Alignment of HgF₂ in 20 GW/cm²

Treat HgF₂ as a rigid linear rotor with B = 3.563 GHz. A nonresonant laser of 20 GW/cm², polarized linearly, acts on its polarizability anisotropy of 2.8 Å³ (B3LYP/def2-TZVPPD). The coupling is 0.3163 GHz per Å³·GW/cm². In units of B, rounded, with constants dropped and nuclear spin ignored,

H = J² − 4.97 cos²θ,

where θ is the angle between axis and field. The angular momentum J has projection M = 0 on the field. Bound the lowest energy E in this sector, and its ⟨cos²θ⟩. All claims are about this model, not about experiment.

Bounds, including derived ones and the tabulated min U and max U, are rounded outwards (lower ones down, upper ones up). Slacks come from the printed numbers.

Put c = cos θ and write the state's θ dependence as f(c). Then H takes f to −(1 − c²)f″ + 2cf′ + (−4.97c²)f. Dropping the derivatives gives E ≥ −4.97, from c = −1. The field-free state f = 1 has ⟨c⟩ = 0 and ⟨c²⟩ = 1/3, so E ≤ −1.6566.

For f = exp(∫W dc) the local energy is

U = −4.97c² + 2cW − (1 − c²)(W′ + W²),

and Barta's inequalities put E between its least and greatest values on [−1, 1]. The least is concave in W, so finding a good polynomial W is a convex problem.

W = 1.5c gives U = −1.5 − 2.72c² + 2.25c⁴, with minima −2.322 at c = ±0.78.

W = 1.904c − 0.479c³ gives U ≈ −1.904 − 1.44622c² + 3.05425c⁴ − 2.05347c⁶ + 0.22944c⁸, with minima −2.1208 at c = ±0.6 and −2.1200 at c = ±1.

W = 2.0387c − 0.851c³ + 0.273c⁵ gives U ≈ −2.0387 − 0.457198c² + 2.006165c⁴ − 3.396199c⁶ + 2.301977c⁸ − 0.539175c¹⁰ + 0.074529c¹², with minima −2.07357 at c = ±0.44 and −2.07369 at c = ±0.9.

In the table, Ritz's upper bound uses a polynomial f of one degree more than W. Degree 25 gives E ≤ −2.06486471, which is 0.408 below the field-free state's energy. Slack is the distance from min U up to that bound, relative to 0.408. The moments are those of the dual optimum, an uncertified distribution on the lowest points of U.

degree of W | min U | slack | max U | Ritz | ⟨c²⟩ | time
1 | −2.33 | 65% | −1.50 | −2.0591 | 0.581 | 50 ms
3 | −2.121 | 14% | −1.90 | −2.064853 | 0.529 | 80 ms
5 | −2.0737 | 2.2% | −2.038 | −2.06486470 | 0.508 | 100 ms
7 | −2.0665 | 0.40% | −2.0599 | −2.06486471 | 0.503 | 100 ms
9 | −2.06510 | 0.058% | −2.06418 | −2.06486471 | 0.502 | 200 ms
11 | −2.064903 | 0.0094% | −2.06476 | −2.06486471 | 0.502 | 300 ms

The state of degree 25 has ⟨c²⟩ = 0.502. Altogether −2.064903 ≤ E ≤ −2.06486471, or about −7.357 GHz for HgF₂. Ritz's bound is at least as close as Barta's in every row.

E is concave in the coupling x = 4.97 of cos²θ, with slope −⟨cos²θ⟩. Lower bounds on either side (each from its own W), with the Ritz bound at x (rounded up), therefore enclose the slope. W of degree 1 gives E ≥ −0.77 at x = 1.97 and E ≥ −4.2 at 7.97, so (−0.77 + 2.06)/3 ≤ ⟨cos²θ⟩ ≤ (−2.06 + 4.2)/3, or 0.43 ≤ ⟨cos²θ⟩ ≤ 0.72. W of degree 3 gives E ≥ −0.73 at x = 1.97 and E ≥ −3.86 at 7.97, so (−0.73 + 2.06)/3 ≤ ⟨cos²θ⟩ ≤ (−2.06 + 3.86)/3, or 0.44 ≤ ⟨cos²θ⟩ ≤ 0.60. W of degree 11 gives E ≥ −2.04987 at x = 4.94 and E ≥ −2.07998 at 5, so (−2.04987 + 2.06486)/0.03 ≤ ⟨cos²θ⟩ ≤ (−2.06486 + 2.07998)/0.03, or 0.4996 ≤ ⟨cos²θ⟩ ≤ 0.5040.

Gaps and ratios use the printed bounds unless stated. Intermediate decimals and uncertified values are each rounded from full precision. The final lower bound is the table's at degree 11.